Raising a lower bound with T1 and T2 operators, a few at a time: two N–O π bonds of NO⁺ at 1.60 Å

NO⁺, with its nuclei 1.60 Å apart along z. We keep 4 electrons in 4 localized RHF/cc-pVDZ orbitals, and freeze the other 10. Filled in the mean field: 1 = πx(N–O), 2 = πy(N–O). Empty: 3 = πx*(N–O), 4 = πy*(N–O).

Let a_p and b_p remove an up and a down electron from orbital p, and E_pq = a_p†a_q + b_p†b_q. Then H = Σ h_pq E_pq + ½ Σ (pq|rs) (E_pq E_rs − δ_qr E_ps) is defined by these rounded integrals, with h_pq = h_qp and (pq|rs) = (qp|rs) = (rs|pq). Any others are set to zero. That can drop small repulsion integrals. With that and the rounding, this H is only a model of the active space. Energies are in millihartree.
h11 = −2694, h22 = −2694, h33 = −2060, h44 = −2060, h13 = 345, h24 = 345
(11|11) = 637, (11|22) = 582, (11|33) = 457, (11|44) = 430, (22|22) = 637, (22|33) = 430, (22|44) = 457, (33|33) = 616, (33|44) = 561, (44|44) = 616
(12|12) = 27, (13|13) = 150, (14|14) = 12, (23|23) = 12, (24|24) = 150, (34|34) = 27
(11|13) = −131, (11|24) = −112, (22|13) = −112, (22|24) = −131, (33|13) = 89, (33|24) = 74, (44|13) = 74, (44|24) = 89
(12|14) = −10, (12|23) = −10, (12|34) = 14, (13|24) = 126, (14|23) = 12, (14|34) = 8, (23|34) = 8

E₀ is the lowest energy of this finite-basis H for N↑ = 2 up and N↓ = 2 down electrons. Write u_p = a_p†a_p and d_p = b_p†b_p for the occupations. ⟨H⟩ is linear in the moments, the expectation values of normal-ordered products, which make up the reduced density matrices (RDMs). As H is real, we can take the state to be real, so that a product and its adjoint have the same moment. We also average every state over exchanging up and down, so that ⟨d1⟩ = ⟨u1⟩ and so on. Minimizing ⟨H⟩ over all values of the moments that meet a chosen set of necessary conditions is a semidefinite program, and gives a lower bound (the variational 2-RDM method, or bootstrap).

The N-representability conditions that we impose are:
- Sum rules: ⟨(N↑ − 2)X⟩ = ⟨(N↓ − 2)X⟩ = 0, where X is 1, a_p†a_q or b_p†b_q.
- The square O†O has ⟨O†O⟩ ≥ 0 for every real combination O of the operators in a chosen basis, so that their moment matrix ⟨A†B⟩ is positive semidefinite. It has a block for each way of changing N↑ and N↓, up to exchanging them: a†a (with b†b and 1), a†b, aa, ba, a†a†, a†b†, a and a†. Complete blocks give the P (pair), Q (hole pair) and G (particle–hole) conditions.

For a cubic operator O, the three-body terms cancel in the anticommutator {O†, O} = O†O + OO†, which we take as its square. So ⟨{O†, O}⟩ ≥ 0 is one more condition on the same moments (Erdahl). Cubic operators in the basis get blocks of their own, with entries ⟨{A†, B}⟩. The blocks are a†aa (with b†ba) and b†aa, which if complete give the T2 condition, and aaa and baa, which give T1.

This H is small enough to diagonalize, so we do that first. To make a trial state, we take the main kets of the exact lowest state, and optimize and round their amplitudes. This trial state, which we don't normalize, gives an upper bound. In its kets, pq creates the singlet pair a_p†b_q† + a_q†b_p†, and pp creates a_p†b_p†.
ψ = 200|11 22⟩ − 44|11 44⟩ − 44|22 33⟩ − 32|13 24⟩ + 20|11 24⟩ + 20|13 22⟩ + 20|13 44⟩ + 20|24 33⟩ − 6|33 44⟩ + 5|12 34⟩ − 3|11 33⟩ − 3|22 44⟩
Its energy is U ≈ −7377.096, and its correlation energy, counted from its first ket, is 149. The orbitals hold 1.77, 1.77, 0.23 and 0.23 electrons. By the gap we mean U minus the lower bound, and by a gain or loss a rise or fall of the lower bound. We also use E₀ to judge our progress and decide when to stop.

We start with every linear and quadratic operator in the basis. The bound is then −7382.23.

At each step we look for single operators or small groups that would rule out the current minimizer, and shortlist them, mainly by cheap estimates that use ψ. We try each candidate by solving again, and keep the one that raises the bound most per operator. Those that we show or work through are picked afterwards: the winner, and a sample that favours large gains and violations. Choices are made before rounding, and ties or very near ties are broken arbitrarily. Gains, losses and computed bounds follow from the rounded gaps, so a very small gain or loss shows as zero. Moments, matrix entries, weights and other diagnostics are each rounded from unrounded values, so they can disagree in the last digits, or show as zero when small. Numbers are computed in floating point unless they are called proved. Proved bounds are rounded outwards, and the windows between them come from the printed numbers, as do percentages. By the minimizer we mean the optimal moments, taken near their analytic centre if they aren't unique.

The dual solution is a certificate: it writes ⟨H⟩ as the bound plus nonnegative terms, such as weighted squares. A term's slack is its value in ψ, so the slacks add up to the gap and show where the bound, or ψ, falls short. In a tight certificate, an operator's square can therefore have a large weight only if the operator nearly annihilates ψ. A certificate's split into squares isn't unique, so squares that we quote in different places can come from different splits.

Step 1. The gap is 5.13. We try 24 candidates, and show 6.
Terms with most slack, taking at most one from each block: the square of a1†a3 + a2†a4 + b1†b3 + b2†b4 + … with weight 106 has 3.9.
Gains from some candidates: b1†a3a1, b2†a4a1, b2†a4a3, b4†a3a2 and b4†a4a3 → 0.07; b1†a3a2, b1†a4a3, b2†a4a2, b3†a4a1 and b3†a4a3 → 0.07; b1a2a1, b3a2a1 and b1a4a1 → 0.01; b2a2a1, b4a2a1, b4a4a1, b2a3a2 and b1a4a2 → 0.07; b1a3a1 and b2a3a2 → 0.00; b3a3a2 and b4a4a2 → 0.00.
A larger group can help where its members can't. So when progress is slow, we may also add many of a block's operators at once, and repeatedly drop those that the certificate needs least. Of the groups along the way that are small enough for one step (never over 14) and keep over 15% of the gain that the pruning starts with, we take the one that gains most per operator. Blocks that are hardly violated or lack fewer than four operators are left out. A dash means that the operators added gain too little to be worth pruning, or that pruning left no such group. In block a†aa the pruning starts from only 64 of the missing operators.
block | lowest eigenvalue if complete | missing operators | gain from all | group left by pruning | its gain | per operator
a†aa | −0.0091 | 88 | 4.03 | u1a3, a4†a2a1, u4a1, d1a1, b1†b3a1, d1a3, d2a3, b3†b1a1, d3a1, d3a3, b4†b2a1, d4a1, d4a3 | 0.49 | 0.038
b†aa | −0.0019 | 24 | 0.16 | b1†a3a1, b1†a4a2, b2†a4a1, b2†a3a2, b2†a4a3, b3†a4a2, b4†a3a2, b4†a4a3 | 0.10 | 0.013
baa | −0.0019 | 24 | 0.16 | b2a2a1, b4a2a1, b1a3a1, b3a3a1, b2a4a1, b4a4a1, b2a3a2, b1a4a2 | 0.10 | 0.013
We keep u1a3, a4†a2a1, u4a1, d1a1, b1†b3a1, d1a3, d2a3, b3†b1a1, d3a1, d3a3, b4†b2a1, d4a1 and d4a3.

If a square averages to −v at the minimizer, forcing it up to zero should raise the bound by about kv²/2, where k is its stiffness. A new operator often gains more than that, since it allows other squares too. One extra solve gives the stiffness of every square: 1/k = gᵀ(∇²Φ)⁻¹g, where g is the gradient of that average with respect to the independent moments, and Φ = −μ Σ log det is the interior-point solver's barrier, summed over the blocks and scalar inequalities, at the central path's point with μ = gap/200.

Step 2. The gap is 4.64. We try 55 candidates, and show 9.
Slack in each block or other part of the certificate, leaving out any that rounds to zero: a†a 3.34, a†b 0.29, ba 0.26, a†b† 0.18, a†aa 0.57.
The minimizer has ⟨u1d3⟩ = 0.056 (0.062 in ψ) and ⟨u4⟩ = 0.126 (0.115 in ψ). For A = b1a3a1 and B = b1a4a2,
⟨{A†, A}⟩ = 1 − 2⟨u1⟩ − ⟨u3⟩ + ⟨u1u3⟩ + ⟨u1d1⟩ + ⟨u1d3⟩ = 0.0003
⟨{A†, B}⟩ = ⟨a1†a3†a4a2⟩ = −0.0024, ⟨{B†, B}⟩ = 1 − ⟨u1⟩ − ⟨u2⟩ − ⟨u4⟩ + ⟨u1d2⟩ + ⟨u1d4⟩ + ⟨u2u4⟩ = 0.0046
So O = A + 0.4B has ⟨{O†, O}⟩ = −0.00088, against 0.000038 in ψ.
Adding b1a3a1 and b1a4a2 would give the enlarged matrix the lowest eigenvalue −0.00072, whose eigenvector's square has stiffness 42000, which suggests a gain of 0.01. They gain 0.02, though neither helps alone.
Other candidates:
add | lowest eigenvector of the enlarged matrix | eigenvalue −v | eigenvector's square in ψ | k | kv²/2 | gain
a1†a4a2 | 0.6 u1a3 − 0.4 d2a3 − 0.3 d4a3 − 0.3 a1†a4a2 + … | −0.00039 | 0.0011 | 240000 | 0.02 | 0.08
a2†a4a1, a2†a4a3, b2†b4a1, b4†b2a3 | 0.5 d3a3 + 0.4 b1†b3a1 + 0.4 d4a3 + 0.3 d3a1 + … | −0.0030 | 0.0033 | 17000 | 0.08 | 0.33
a2†a4a1, u3a1, b1†b3a3, b2†b4a1 | 0.5 b2†b4a1 + 0.4 d3a1 + 0.3 d4a3 + 0.3 d4a1 + … | −0.0032 | 0.0039 | 22000 | 0.11 | 0.53
a2†a4a3 | 0.5 u1a3 − 0.4 b1†b3a1 − 0.3 d2a3 − 0.017 a2†a4a3 + … | −0.00018 | 0.0018 | 380000 | 0.01 | 0.05
b1†b3a3 | 0.5 u1a3 − 0.4 b1†b3a1 − 0.4 d2a3 + 0.03 b1†b3a3 + … | −0.00033 | 0.0018 | 520000 | 0.03 | 0.10
b2†b1a2, b4†b1a4 | 0.6 b4†b1a4 + 0.4 b1†b3a1 + 0.4 b2†b1a2 + 0.3 d4a1 + … | −0.0017 | 0.0030 | 14000 | 0.02 | 0.10
b1†a3a1, b1†a4a2 | 0.9 b1†a4a2 + 0.4 b1†a3a1 | −0.00072 | 0.000019 | 42000 | 0.01 | 0.02
b4a3a1, b4a4a2 | 0.9 b4a4a2 + 0.4 b4a3a1 | −0.00059 | 0.000012 | 38000 | 0.01 | 0.01
We keep a2†a4a1, u3a1, b1†b3a3 and b2†b4a1.

Step 3. The gap is 4.11. We try 31 candidates, and show 6.
add | eigenvector | −v | in ψ | k | kv²/2 | gain
u2a3 | 0.4 a2†a4a1 − 0.3 u2a3 + 0.3 d3a3 − 0.3 u1a3 + … | −0.0010 | 0.0014 | 250000 | 0.13 | 0.26
a2†a4a3 | 0.4 b2†b4a1 + 0.4 d4a3 + 0.4 d3a1 + 0.06 a2†a4a3 + … | −0.00079 | 0.0020 | 88000 | 0.03 | 0.12
b2†b3a2 | 0.5 d4a3 + 0.4 b2†b4a1 + 0.3 d3a1 + 0.2 b2†b3a2 + … | −0.00077 | 0.0026 | 73000 | 0.02 | 0.09
b2†b3a2, b2†b1a4 | 0.5 b2†b3a2 − 0.3 u1a3 + 0.3 d4a3 + 0.3 b2†b4a1 + … | −0.0017 | 0.0020 | 39000 | 0.06 | 0.17
b2†b4a3 | 0.4 u1a3 − 0.4 d4a1 − 0.3 b1†b3a1 + 0.05 b2†b4a3 + … | −0.00059 | 0.0017 | 260000 | 0.05 | 0.14
b2†b3a4 | 0.4 u1a3 − 0.4 d4a3 − 0.3 d3a1 + 0.03 b2†b3a4 + … | −0.00069 | 0.0017 | 450000 | 0.11 | 0.22
We keep u2a3, which takes two electrons from πy(N–O) and πx*(N–O) and puts one into πy(N–O). To see why u2a3 and d2a3 go together, note that (u2a3)†|11 22⟩ = (d2a3)†|11 22⟩. So this ket of ψ is annihilated by the adjoint of u2a3 − d2a3. Its square averages to 0.12 in ψ, against 0.88 for u2a3 alone.

Step 4. The gap is 3.85. We try 37 candidates, and show 10.
Terms with most slack: the square of a2†a4 + b2†b4 + 0.9 u3 + 0.9 d3 + … with weight 90 has 2.1; the square of u1a3 − 0.73 d2a3 − 0.65 d4a3 − 0.64 d3a3 + … with weight 143 has 0.9.
The minimizer has ⟨u2d4⟩ = 0.057 (0.062 in ψ) and ⟨u4⟩ = 0.1176 (0.1154 in ψ). For A = b2a4a2 and B = b2a3a1,
⟨{A†, A}⟩ = 1 − 2⟨u2⟩ − ⟨u4⟩ + ⟨u2u4⟩ + ⟨u2d2⟩ + ⟨u2d4⟩ = 0.0000
⟨{A†, B}⟩ = ⟨a1†a3†a4a2⟩ = −0.0028, ⟨{B†, B}⟩ = 1 − ⟨u1⟩ − ⟨u2⟩ − ⟨u3⟩ + ⟨u1u3⟩ + ⟨u1d2⟩ + ⟨u2d3⟩ = 0.006
So O = A + 0.4B has ⟨{O†, O}⟩ = −0.0013, against 0.00004 in ψ.
Adding b2a3a1 and b2a4a2 would give eigenvalue −0.0012 and stiffness 20000, so we expect 0.01. They gain 0.03, and separately they gain 0.00 and 0.00.
Other candidates:
add | eigenvector | −v | in ψ | k | kv²/2 | gain
a1†a4a2 | 0.6 u1a3 − 0.4 d2a3 − 0.4 a1†a4a2 − 0.3 d4a3 + … | −0.00051 | 0.00084 | 31000 | <0.01 | 0.06
b2†b1a2 | 0.4 b2†b4a1 + 0.3 d4a3 + 0.3 d3a1 − 0.05 b2†b1a2 + … | −0.00014 | 0.0018 | 150000 | <0.01 | 0.07
b2†b3a2 | 0.5 d4a3 + 0.4 b2†b4a1 + 0.3 d2a3 + 0.3 b2†b3a2 + … | −0.0018 | 0.0030 | 35000 | 0.06 | 0.19
b2†b1a4 | 0.5 d4a3 + 0.4 d2a3 + 0.3 b2†b4a1 + 0.2 b2†b1a4 + … | −0.0012 | 0.0026 | 33000 | 0.02 | 0.11
b2†b3a4 | 0.4 d4a3 − 0.3 u1a3 + 0.3 d3a1 − 0.03 b2†b3a4 + … | −0.00067 | 0.0016 | 280000 | 0.06 | 0.24
b4†b2a3 | 0.5 d2a3 − 0.5 u1a3 − 0.5 b2†b4a1 + 0.2 b4†b2a3 + … | −0.000092 | 0.0011 | 19000 | <0.01 | 0.01
b4†b1a4 | 0.5 b2†b4a1 + 0.4 d4a3 + 0.4 d3a1 + 0.09 b4†b1a4 + … | −0.00027 | 0.0022 | 65000 | <0.01 | 0.10
b4†b3a4 | 0.5 d4a3 + 0.4 a2†a4a1 + 0.3 d2a3 − 0.2 b4†b3a4 + … | −0.0013 | 0.0026 | 38000 | 0.03 | 0.14
b1a3a1, b2a4a1 | b1a3a1 + 0.1 b2a4a1 | −0.0012 | 0.00042 | 35000 | 0.03 | 0.05
We keep b2†b3a4, which takes two electrons from πx*(N–O) and πy*(N–O) and puts one into πy(N–O).

Step 5. The gap is 3.61. We try 34 candidates, and show 10.
The minimizer has ⟨u1⟩ = 0.874 (0.885 in ψ). For A = b1†a4a2,
⟨{A†, A}⟩ = ⟨u1⟩ − ⟨u1d2⟩ − ⟨u1d4⟩ + ⟨u2u4⟩ = −0.00021
So O = A has ⟨{O†, O}⟩ = −0.00021, against 0.00035 in ψ.
Adding b1†a4a2 would give eigenvalue −0.00021 and stiffness 32000, so we expect less than 0.01. It gains 0.00.
Other candidates:
add | eigenvector | −v | in ψ | k | kv²/2 | gain
a2†a4a3 | 0.5 b2†b4a1 + 0.4 d4a3 + 0.4 d3a1 + 0.05 a2†a4a3 + … | −0.00055 | 0.0018 | 45000 | 0.01 | 0.10
b1†b2a4 | 0.4 a2†a4a1 − 0.4 u2a3 + 0.4 u1a3 + 0.1 b1†b2a4 + … | −0.00046 | 0.00091 | 20000 | <0.01 | 0.01
b2†b1a2 | 0.4 d4a3 − 0.4 u1a3 + 0.3 d3a1 − 0.1 b2†b1a2 + … | −0.00052 | 0.0014 | 630000 | 0.09 | 0.23
b2†b3a2 | 0.5 d4a3 + 0.4 d2a3 + 0.4 b2†b3a2 + 0.3 b2†b4a1 + … | −0.0027 | 0.0040 | 21000 | 0.08 | 0.21
b4†b1a4 | 0.4 d4a3 + 0.4 b2†b4a1 + 0.3 d3a1 + 0.2 b4†b1a4 + … | −0.00056 | 0.0018 | 230000 | 0.04 | 0.20
b4†b3a4 | 0.5 d4a3 + 0.4 d2a3 + 0.4 a2†a4a1 − 0.2 b4†b3a4 + … | −0.0012 | 0.0024 | 35000 | 0.03 | 0.11
b1†a4a2, b2†a4a1 | b1†a4a2 + 0.1 b2†a4a1 | −0.0014 | 0.00030 | 37000 | 0.04 | 0.07
b1†a4a2, b2†a3a2 | b1†a4a2 − 0.1 b2†a3a2 | −0.0015 | 0.00045 | 37000 | 0.04 | 0.08
b1a3a1, b2a4a1 | b1a3a1 + 0.1 b2a4a1 | −0.0015 | 0.00045 | 37000 | 0.04 | 0.08
We keep b2†b1a2, which takes two electrons from πx(N–O) and πy(N–O) and puts one into πy(N–O).

Step 6. The gap is 3.38. We try 30 candidates, and show 9.
Slack by part: a†a 2.06, a†b 0.15, ba 0.12, a†b† 0.18, a†aa 0.87.
add | eigenvector | −v | in ψ | k | kv²/2 | gain
b1†b2a4 | 0.4 a2†a4a1 − 0.4 d2a3 + 0.4 d1a3 + 0.2 b1†b2a4 + … | −0.00052 | 0.0010 | 18000 | <0.01 | 0.01
d2a1 | 0.5 d4a1 − 0.4 d1a1 + 0.4 d2a1 + 0.3 d2a3 + … | −0.00083 | 0.0019 | 25000 | 0.01 | 0.06
d2a1, b2†b3a2, b2†b4a3 | 0.5 d3a1 + 0.4 u3a1 + 0.3 b2†b3a2 − 0.3 d2a1 + … | −0.0045 | 0.0059 | 9300 | 0.09 | 0.38
b2†b3a2 | 0.5 d4a3 + 0.4 d2a3 + 0.3 b2†b3a2 + 0.3 b2†b4a1 + … | −0.0023 | 0.0035 | 21000 | 0.06 | 0.16
b2†b4a3 | 0.4 u3a1 + 0.4 b2†b4a1 + 0.4 d4a1 − 0.09 b2†b4a3 + … | −0.0016 | 0.0024 | 36000 | 0.05 | 0.22
b3†b1a3 | 0.4 u1a3 − 0.4 d4a3 − 0.3 u4a1 − 0.1 b3†b1a3 + … | −0.00048 | 0.0014 | 890000 | 0.10 | 0.23
b4†b1a2 | 0.4 u1a3 − 0.3 d3a3 − 0.3 d4a3 + 0.016 b4†b1a2 + … | −0.00015 | 0.0012 | 3200000 | 0.04 | 0.10
b4†b3a2 | 0.5 b2†b1a2 − 0.5 b2†b4a1 + 0.4 b4†b3a2 − 0.3 d3a1 + … | −0.0022 | 0.0021 | 10000 | 0.02 | 0.06
b4†b1a4 | 0.6 b4†b1a4 + 0.5 b2†b1a2 + 0.4 b2†b4a1 + 0.2 d4a3 + … | −0.00079 | 0.0030 | 7400 | <0.01 | 0.01
We keep b3†b1a3, which takes two electrons from πx(N–O) and πx*(N–O) and puts one into πx*(N–O).

Step 7. The gap is 3.15. We try 29 candidates, and show 8.
The minimizer has ⟨u1⟩ = 0.871 (0.885 in ψ). For A = b1†a4a2, B = b4†a4a3 and C = b4†a2a1,
⟨{A†, A}⟩ = ⟨u1⟩ − ⟨u1d2⟩ − ⟨u1d4⟩ + ⟨u2u4⟩ = 0.0008
⟨{A†, B}⟩ = −⟨a1†b3†b2a4⟩ = 0.0084, ⟨{B†, B}⟩ = ⟨u4⟩ + ⟨u3u4⟩ − ⟨u3d4⟩ − ⟨u4d4⟩ = 0.04
⟨{A†, C}⟩ = ⟨a1†b1†b4a4⟩ = −0.034, ⟨{B†, C}⟩ = ⟨a1†a2†a4a3⟩ = −0.09, ⟨{C†, C}⟩ = ⟨u4⟩ + ⟨u1u2⟩ − ⟨u1d4⟩ − ⟨u2d4⟩ = 0.78
So O = A − 0.1B + 0.03C has ⟨{O†, O}⟩ = −0.0013, against 0.00082 in ψ.
Adding b1†a4a2, b4†a2a1 and b4†a4a3 would give eigenvalue −0.0013 and stiffness 31000, so we expect 0.03. They gain 0.04, though none of them helps alone.
Other candidates:
add | eigenvector | −v | in ψ | k | kv²/2 | gain
a2†a4a3 | 0.5 b3†b1a3 + 0.5 d4a3 + 0.4 d3a3 + 0.1 a2†a4a3 + … | −0.0029 | 0.0030 | 10000 | 0.04 | 0.47
a2†a4a3, b4†b1a4 | 0.4 d4a3 + 0.4 b4†b1a4 + 0.4 b3†b1a3 + 0.3 d4a1 + … | −0.0046 | 0.0046 | 5800 | 0.06 | 0.49
b1†b2a4 | 0.4 u1a3 + 0.4 d3a3 − 0.4 d4a3 + 0.1 b1†b2a4 + … | −0.00057 | 0.0017 | 7200 | <0.01 | 0.00
b1†b4a4 | 0.4 u1a3 − 0.3 d4a3 − 0.3 d3a3 + 0.03 b1†b4a4 + … | −0.00058 | 0.0012 | 330000 | 0.06 | 0.14
d2a1, b2†b3a2, b2†b4a3 | 0.5 b1†b3a1 + 0.4 d3a1 + 0.4 u3a1 + 0.3 b2†b3a2 + … | −0.0038 | 0.0055 | 7800 | 0.06 | 0.32
b3†b4a4 | 0.4 u1a3 − 0.4 d4a3 + 0.3 d3a3 − 0.1 b3†b4a4 + … | −0.00034 | 0.0015 | 6700 | <0.01 | 0.00
b4a2a1, b1a3a1, b4a4a3 | b1a3a1 + 0.1 b4a2a1 − 0.03 b4a4a3 | −0.0013 | 0.0011 | 31000 | 0.03 | 0.04
We keep a2†a4a3, which takes two electrons from πx*(N–O) and πy*(N–O) and puts one into πy(N–O).

Step 8. The gap is 2.677. We try 26 candidates, and show 6.
The minimizer has ⟨u1d1⟩ = 0.807 (0.823 in ψ) and ⟨u3⟩ = 0.126 (0.115 in ψ). For A = b1a3a1 and B = b2a4a1,
⟨{A†, A}⟩ = 1 − 2⟨u1⟩ − ⟨u3⟩ + ⟨u1u3⟩ + ⟨u1d1⟩ + ⟨u1d3⟩ = 0.0005
⟨{A†, B}⟩ = ⟨a1†b3†b4a2⟩ = −0.0114, ⟨{B†, B}⟩ = 1 − ⟨u1⟩ − ⟨u2⟩ − ⟨u4⟩ + ⟨u1u4⟩ + ⟨u1d2⟩ + ⟨u2d4⟩ = 0.065
So O = A + 0.2B has ⟨{O†, O}⟩ = −0.0015, against 0.0014 in ψ.
Adding b1a3a1 and b2a4a1 would give eigenvalue −0.0015 and stiffness 27000, so we expect 0.030. They gain 0.030, though neither helps alone.
Other candidates:
add | eigenvector | −v | in ψ | k | kv²/2 | gain
u4a3 | 0.4 d4a3 + 0.4 d3a3 − 0.3 u1a3 − 0.2 u4a3 + … | −0.00018 | 0.00047 | 3400000 | 0.055 | 0.136
b1†b2a2 | 0.4 u1a3 − 0.4 d4a3 − 0.3 d3a3 − 0.016 b1†b2a2 + … | −0.000025 | 0.00074 | 11000000 | 0.003 | 0.018
b1†b4a4 | 0.4 u1a3 − 0.4 d4a3 − 0.3 d3a3 + 0.03 b1†b4a4 + … | −0.00054 | 0.00085 | 350000 | 0.051 | 0.127
b4†b1a4 | 0.6 b4†b1a4 + 0.5 b2†b1a2 + 0.3 d4a1 + 0.3 d4a3 + … | −0.0012 | 0.0013 | 9600 | 0.007 | 0.021
b1†a4a2, b2†a3a2 | b1†a4a2 − 0.2 b2†a3a2 | −0.0015 | 0.00087 | 27000 | 0.030 | 0.030
We keep u4a3, which takes two electrons from πx*(N–O) and πy*(N–O) and puts one into πy*(N–O).

Step 9. The gap is 2.541. We try 23 candidates, and show 10.
The minimizer has ⟨u1⟩ = 0.873 (0.885 in ψ). For A = a1†a4a2, B = b2†b3a2 and C = b2†b3a4,
⟨{A†, A}⟩ = ⟨u1⟩ − ⟨u1u2⟩ − ⟨u1u4⟩ + ⟨u2u4⟩ = 0.00180
⟨{A†, B}⟩ = ⟨a1†b3†b2a4⟩ = −0.00959, ⟨{B†, B}⟩ = ⟨u2⟩ − ⟨u2u3⟩ − ⟨u2d2⟩ + ⟨u2d3⟩ = 0.0515
⟨{A†, C}⟩ = −⟨a1†b3†b2a2⟩ = 0.0007, ⟨{B†, C}⟩ = −⟨d2a2†a4⟩ + ⟨d3a2†a4⟩ = −0.076, ⟨{C†, C}⟩ = ⟨u2⟩ − ⟨u2u3⟩ − ⟨u2d4⟩ + ⟨u3d4⟩ = 0.78
So O = A + 0.2B + 0.02C has ⟨{O†, O}⟩ = −0.00024, against 0.0017 in ψ.
Adding a1†a4a2 and b2†b3a2 would give eigenvalue −0.0023 and stiffness 8800, so we expect 0.023. They gain 0.088, and separately they gain 0.001 and 0.058.
Other candidates:
add | eigenvector | −v | in ψ | k | kv²/2 | gain
a1†a4a2, b3†b4a4 | 0.6 a1†a4a2 + 0.5 d3a3 + 0.4 d1a3 − 0.2 d2a3 + … | −0.0020 | 0.00093 | 9200 | 0.018 | 0.053
a3†a4a2 | 0.8 a3†a4a2 − 0.3 d4a3 − 0.2 d2a3 + 0.2 u1a3 + … | −0.00053 | 0.0014 | 21000 | 0.003 | 0.080
b1†b4a2 | 0.5 d3a3 + 0.5 d1a3 − 0.4 u2a3 + 0.2 b1†b4a2 + … | −0.0017 | 0.0014 | 14000 | 0.020 | 0.064
b1†b2a4 | 0.5 d3a3 + 0.5 d1a3 − 0.4 u4a3 + 0.2 b1†b2a4 + … | −0.0017 | 0.0013 | 16000 | 0.023 | 0.069
b1†b4a4 | 0.4 u1a3 − 0.4 d4a3 − 0.3 d3a3 + 0.021 b1†b4a4 + … | −0.00030 | 0.00066 | 660000 | 0.030 | 0.094
d2a1 | 0.4 d4a1 + 0.4 d4a3 − 0.3 u1a3 + 0.2 d2a1 + … | −0.000076 | 0.00060 | 74000 | <0.001 | 0.002
b2†b4a3 | 0.4 d4a3 − 0.4 u1a3 + 0.4 d3a3 + 0.019 b2†b4a3 + … | −0.000036 | 0.00047 | 6300000 | 0.004 | 0.014
b4†b3a2 | 0.4 d4a3 − 0.4 u1a3 + 0.4 d2a3 + 0.2 b4†b3a2 + … | −0.000094 | 0.00048 | 520000 | 0.002 | 0.010
b4†b1a4 | 0.7 b4†b1a4 + 0.6 b2†b1a2 + 0.2 d4a1 + 0.2 d4a3 + … | −0.0012 | 0.00076 | 15000 | 0.011 | 0.045
We keep b1†b4a4, which takes two electrons from πy*(N–O) and puts one into πx(N–O).

Step 10. The gap is 2.447. We try 28 candidates, and show 7.
Slack by part: a†a 1.60, a†b 0.02, ba 0.12, a†b† 0.13, a†aa 0.58.
Terms with most slack: the square of a2†a4 + b2†b4 + 0.85 u3 + 0.85 d3 + … with weight 83 has 1.6; the square of u1a3 − 0.99 d4a3 − 0.89 d3a3 − 0.78 d2a3 + … with weight 202 has 0.6.
The minimizer has ⟨u3⟩ = 0.128 (0.115 in ψ). For A = b3a3a1 and B = b2a4a3,
⟨{A†, A}⟩ = 1 − ⟨u1⟩ − 2⟨u3⟩ + ⟨u1u3⟩ + ⟨u1d3⟩ + ⟨u3d3⟩ = −0.0001
⟨{A†, B}⟩ = −⟨a1†b3†b2a4⟩ = 0.0078, ⟨{B†, B}⟩ = 1 − ⟨u2⟩ − ⟨u3⟩ − ⟨u4⟩ + ⟨u2d3⟩ + ⟨u2d4⟩ + ⟨u3u4⟩ = 0.050
So O = A − 0.2B has ⟨{O†, O}⟩ = −0.0012, against 0.0011 in ψ.
Adding b3a3a1 and b2a4a3 would give eigenvalue −0.0013 and stiffness 19000, so we expect 0.016. They gain 0.028, and separately they gain 0.001 and 0.000.
Other candidates:
add | eigenvector | −v | in ψ | k | kv²/2 | gain
b1†b4a2 | 0.6 d3a3 + 0.5 d1a3 − 0.4 u2a3 + 0.2 b1†b4a2 + … | −0.0019 | 0.0010 | 16000 | 0.029 | 0.116
b1†b2a4 | 0.6 d3a3 + 0.5 d1a3 − 0.4 u2a3 + 0.2 b1†b2a4 + … | −0.0017 | 0.00075 | 18000 | 0.026 | 0.116
b2†b1a4 | 0.6 d2a3 + 0.5 d4a3 − 0.3 d1a3 + 0.2 b2†b1a4 + … | −0.0014 | 0.00065 | 8800 | 0.009 | 0.058
b4†b3a4 | 0.6 d4a3 + 0.6 d2a3 − 0.3 u2a3 − 0.2 b4†b3a4 + … | −0.0010 | 0.00072 | 12000 | 0.006 | 0.065
b2†a2a1, b3†a4a2 | b3†a4a2 + 0.2 b2†a2a1 | −0.0013 | 0.00049 | 19000 | 0.016 | 0.028
b4†a3a1 | b4†a3a1 | −0.00016 | 0.00035 | 21000 | <0.001 | 0.001
We keep b1†b4a2, which takes two electrons from πy(N–O) and πy*(N–O) and puts one into πx(N–O).

Step 11. The gap is 2.331. We try 43 candidates, and show 9.
The minimizer has ⟨u4⟩ = 0.1132 (0.1154 in ψ) and ⟨a1†a3†a4a2⟩ = −0.0015 (−0.0006 in ψ; coefficient 8 in ⟨H⟩). For A = b4†a3a1 and B = b4†a4a2,
⟨{A†, A}⟩ = ⟨u4⟩ + ⟨u1u3⟩ − ⟨u1d4⟩ − ⟨u3d4⟩ = 0.00035
⟨{A†, B}⟩ = ⟨a1†a3†a4a2⟩ = −0.00151, ⟨{B†, B}⟩ = ⟨u4⟩ + ⟨u2u4⟩ − ⟨u2d4⟩ − ⟨u4d4⟩ = 0.0027
So O = A + 0.5B has ⟨{O†, O}⟩ = −0.00049, against 0.000010 in ψ.
Adding b4†a3a1 and b4†a4a2 would give eigenvalue −0.00039 and stiffness 21000, so we expect 0.002. They gain 0.003, though neither helps alone.
Other candidates:
add | eigenvector | −v | in ψ | k | kv²/2 | gain
a1†a4a2 | 0.6 a1†a4a2 + 0.5 u4a3 + 0.4 u2a3 − 0.3 u1a3 + … | −0.00043 | 0.00019 | 11000 | 0.001 | 0.005
b1†b2a4 | 0.5 b1†b2a4 − 0.5 b1†b4a2 − 0.3 u4a3 + 0.3 d1a3 + … | −0.00060 | 0.00022 | 10000 | 0.002 | 0.018
b2†b3a2 | 0.5 d4a3 + 0.4 d2a3 − 0.4 u1a3 + 0.1 b2†b3a2 + … | −0.00028 | 0.00074 | 120000 | 0.005 | 0.048
b2†b4a3 | 0.5 d4a3 − 0.4 u1a3 + 0.3 d2a3 + 0.03 b2†b4a3 + … | −0.00010 | 0.00057 | 130000 | 0.001 | 0.030
b4†b3a4 | 0.6 d4a3 + 0.5 d2a3 − 0.3 u1a3 − 0.1 b4†b3a4 + … | −0.00035 | 0.00070 | 100000 | 0.006 | 0.057
b1†a3a1, b1†a4a2, b2†a2a1 | 0.9 b1†a4a2 + 0.5 b1†a3a1 + 0.03 b2†a2a1 | −0.00037 | 0.000044 | 22000 | 0.002 | 0.003
b1a3a1, b1a4a2, b2a4a3 | 0.9 b1a3a1 + 0.5 b1a4a2 − 0.03 b2a4a3 | −0.00037 | 0.000044 | 22000 | 0.002 | 0.003
b4a3a1, b4a4a2 | 0.9 b4a4a2 + 0.4 b4a3a1 | −0.00039 | 0.000009 | 21000 | 0.002 | 0.003
We keep b4†b3a4, which takes two electrons from πx*(N–O) and πy*(N–O) and puts one into πy*(N–O).

Step 12. The gap is 2.274. We try 42 candidates, and show 9.
The minimizer has ⟨u1d1⟩ = 0.809 (0.823 in ψ) and ⟨u3⟩ = 0.127 (0.115 in ψ). For A = b1a3a1, B = b4a2a1 and C = b2a4a1,
⟨{A†, A}⟩ = 1 − 2⟨u1⟩ − ⟨u3⟩ + ⟨u1u3⟩ + ⟨u1d1⟩ + ⟨u1d3⟩ = 0.00075
⟨{A†, B}⟩ = ⟨a1†b3†b2a4⟩ = −0.00491, ⟨{B†, B}⟩ = 1 − ⟨u1⟩ − ⟨u2⟩ − ⟨u4⟩ + ⟨u1u2⟩ + ⟨u1d4⟩ + ⟨u2d4⟩ = 0.04886
⟨{A†, C}⟩ = ⟨a1†b3†b4a2⟩ = −0.00604, ⟨{B†, C}⟩ = ⟨a2†b4†b2a4⟩ = 0.05534, ⟨{C†, C}⟩ = 1 − ⟨u1⟩ − ⟨u2⟩ − ⟨u4⟩ + ⟨u1u4⟩ + ⟨u1d2⟩ + ⟨u2d4⟩ = 0.06291
So O = A − 0.9B + 0.9C has ⟨{O†, O}⟩ = −0.00040, against 0.000087 in ψ.
Adding b4a2a1, b1a3a1 and b2a4a1 would give eigenvalue −0.00017 and stiffness 18000, so we expect less than 0.001. They gain 0.002, though none of them helps alone.
Other candidates:
add | eigenvector | −v | in ψ | k | kv²/2 | gain
a3†a4a2 | 0.5 u4a3 + 0.5 u2a3 − 0.5 d3a3 + 0.2 a3†a4a2 + … | −0.000026 | 0.00011 | 43000 | <0.001 | 0.005
a4†a3a2 | 0.5 d4a3 − 0.4 u1a3 + 0.4 d2a3 + 0.05 a4†a3a2 + … | −0.000039 | 0.00054 | 150000 | <0.001 | 0.009
b1†b2a4 | 0.5 b1†b2a4 − 0.5 b1†b4a2 − 0.3 u4a3 + 0.3 d1a3 + … | −0.00041 | 0.00024 | 10000 | 0.001 | 0.021
b2†b1a4 | 0.4 u4a3 − 0.3 u1a3 − 0.3 d2a3 − 0.3 b2†b1a4 + … | −0.00035 | 0.00036 | 11000 | 0.001 | 0.007
b4†b3a2 | 0.5 d4a3 + 0.4 d2a3 − 0.3 u1a3 + 0.2 b4†b3a2 + … | −0.00024 | 0.00045 | 91000 | 0.003 | 0.027
b4†b2a3 | 0.5 u1a3 − 0.4 d4a3 − 0.4 d2a3 + 0.06 b4†b2a3 + … | −0.000053 | 0.00054 | 180000 | <0.001 | 0.012
b3†a3a1, b3†a4a2 | 0.9 b3†a4a2 + 0.5 b3†a3a1 | −0.00020 | 0.000002 | 23000 | <0.001 | 0.003
b3a3a1, b3a4a2 | 0.9 b3a3a1 + 0.5 b3a4a2 | −0.00020 | 0.000002 | 23000 | <0.001 | 0.003
We keep b4†b3a2, which takes two electrons from πy(N–O) and πx*(N–O) and puts one into πy*(N–O).

Step 13. The gap is 2.247. We try 40 candidates, and show 8.
The minimizer has ⟨u1d2⟩ = 0.803 (0.812 in ψ) and ⟨u2d4⟩ = 0.056 (0.062 in ψ). For A = b1a4a2, B = b2a4a1 and C = b4a2a1,
⟨{A†, A}⟩ = 1 − ⟨u1⟩ − ⟨u2⟩ − ⟨u4⟩ + ⟨u1d2⟩ + ⟨u1d4⟩ + ⟨u2u4⟩ = 0.0014
⟨{A†, B}⟩ = ⟨a1†b2†b1a2⟩ = 0.0085, ⟨{B†, B}⟩ = 1 − ⟨u1⟩ − ⟨u2⟩ − ⟨u4⟩ + ⟨u1u4⟩ + ⟨u1d2⟩ + ⟨u2d4⟩ = 0.0621
⟨{A†, C}⟩ = −⟨a1†b4†b1a4⟩ = 0.0061, ⟨{B†, C}⟩ = ⟨a2†b4†b2a4⟩ = 0.0551, ⟨{C†, C}⟩ = 1 − ⟨u1⟩ − ⟨u2⟩ − ⟨u4⟩ + ⟨u1u2⟩ + ⟨u1d4⟩ + ⟨u2d4⟩ = 0.0494
So O = A − 0.8B + 0.7C has ⟨{O†, O}⟩ = −0.0014, against 0.00034 in ψ.
Adding b4a2a1, b2a4a1 and b1a4a2 would give eigenvalue −0.00069 and stiffness 6400, so we expect 0.002. They gain 0.003, though none of them helps alone.
Other candidates:
add | eigenvector | −v | in ψ | k | kv²/2 | gain
a4†a3a2 | 0.4 u1a3 − 0.4 u4a1 − 0.3 d3a1 − 0.1 a4†a3a2 + … | −0.00024 | 0.00057 | 120000 | 0.003 | 0.036
b1†b2a4 | 0.5 b1†b2a4 − 0.4 b1†b4a2 + 0.4 d1a3 − 0.3 u4a3 + … | −0.00055 | 0.00024 | 9400 | 0.001 | 0.017
b2†b3a2, b2†b1a4 | 0.7 b4†b3a4 + 0.5 b2†b3a2 + 0.3 b2†b1a4 + 0.2 d2a3 + … | −0.00084 | 0.00017 | 13000 | 0.005 | 0.018
b3†b4a4 | 0.4 u4a3 + 0.4 d4a3 − 0.4 d1a3 + 0.07 b3†b4a4 + … | −0.000068 | 0.00033 | 35000 | <0.001 | 0.003
b1†a2a1, b3†a4a1, b4†a4a2 | b4†a4a2 − 0.2 b3†a4a1 − 0.2 b1†a2a1 | −0.00039 | 0.000067 | 11000 | 0.001 | 0.001
b1†a3a1, b2†a3a2, b4†a4a3 | 0.7 b1†a3a1 + 0.5 b2†a3a2 − 0.5 b4†a4a3 | −0.00069 | 0.000016 | 6400 | 0.002 | 0.003
b3†a4a2, b4†a4a1 | b3†a4a2 − 0.1 b4†a4a1 | −0.00014 | 0.00016 | 27000 | <0.001 | 0.001
We keep a4†a3a2, which takes two electrons from πy(N–O) and πx*(N–O) and puts one into πy*(N–O).

At steps 2, 9 and 12 we also tried adding many operators at once and pruning them, but got no better small group. With 28 operators added, the bound is −7379.307 and the gap is 2.211. We stop here to keep the program small.

To judge what completing one block would gain, we can add up kv²/2 over the negative eigenvectors that it would have at the last minimizer:
block | lowest eigenvalue | Σ kv²/2 | gain
a†aa | −0.0047 | 0.59 | 1.107
b†aa | −0.0016 | 0.046 | 0.084
aaa | 0 | 0 | 0.000
baa | −0.0016 | 0.046 | 0.084
Completing every cubic block would leave a gap of 1.104.

To see which of the first 12 choices still matter, we take each out of the final basis in turn:
operators | gain when added | loss if removed now
u1a3, a4†a2a1, u4a1, d1a1, b1†b3a1, d1a3, d2a3, b3†b1a1, d3a1, d3a3, b4†b2a1, d4a1, d4a3 | 0.49 | 2.92
a2†a4a1, u3a1, b1†b3a3, b2†b4a1 | 0.53 | 1.68
u2a3 | 0.26 | 0.97
b2†b3a4 | 0.24 | 0.623
b2†b1a2 | 0.23 | 0.029
b3†b1a3 | 0.23 | 0.546
a2†a4a3 | 0.47 | 0.339
u4a3 | 0.136 | 0.197
b1†b4a4 | 0.094 | 0.176
b1†b4a2 | 0.116 | 0.130
b4†b3a4 | 0.057 | 0.065
b4†b3a2 | 0.027 | 0.054

Call an orbital full if it holds over 1.5 electrons in ψ, empty if under 0.5, and otherwise half-full. This is what the bound loses when a whole class of operators is taken out of the basis, leaving aside the constant and any linear operators:
takes electrons from | puts them into | operators | loss
empty, full | full | 8 | 2.90
empty, empty | full | 4 | 1.63
empty, full | empty | 7 | 2.87
full, full | empty | 3 | 2.73
empty, empty | empty | 4 | 2.68
full, full | full | 2 | 2.65

The sum-of-squares certificate for the conditions that we chose, rounded to rational numbers and verified in exact arithmetic, proves E₀ ≥ −7379.307. These are some of its main squares:
weight | operator | slack
123 | b3a3 + 0.35 b3a1 + 0.35 b1a3 + 0.22 b4a4 + … | 0.02
102 | b2†b4 + 0.72 u3 + 0.69 d3 + 0.68 a2†a4 + … | 1.30
85 | a2†b2† + 0.35 a1†b1† − 0.33 a2†b4† − 0.33 a4†b2† + … | 0.03
54 | a2†a4 + 0.46 d3 + 0.45 d4 + 0.37 u3 + … | 0.25
204 | d4a3 − 0.92 u1a3 + 0.84 d3a3 + 0.82 d2a3 + … | 0.52
18 | d3a3 − 0.98 u2a3 − 0.88 u4a3 + 0.82 d1a3 + … | 0.01
Note that (u1a3)†|11 22⟩ = (d2a3)†|11 22⟩. So this ket of ψ is annihilated by the adjoint of u1a3 − d2a3. Its square averages to 0.15 in ψ, against 0.88 for u1a3 alone.
Note that (u2a3)†|11 22⟩ = (d1a3)†|11 22⟩. So this ket of ψ is annihilated by the adjoint of u2a3 − d1a3. Its square averages to 0.15 in ψ, against 0.88 for u2a3 alone.

With the trial state, we have proved −7379.307 ≤ E₀ ≤ −7377.095, a window of 2.212, or 1.5% of ψ's correlation energy. Our earlier diagonalization gave E₀ ≈ −7377.117, so the lower bound is off by 2.190 and the upper by 0.022.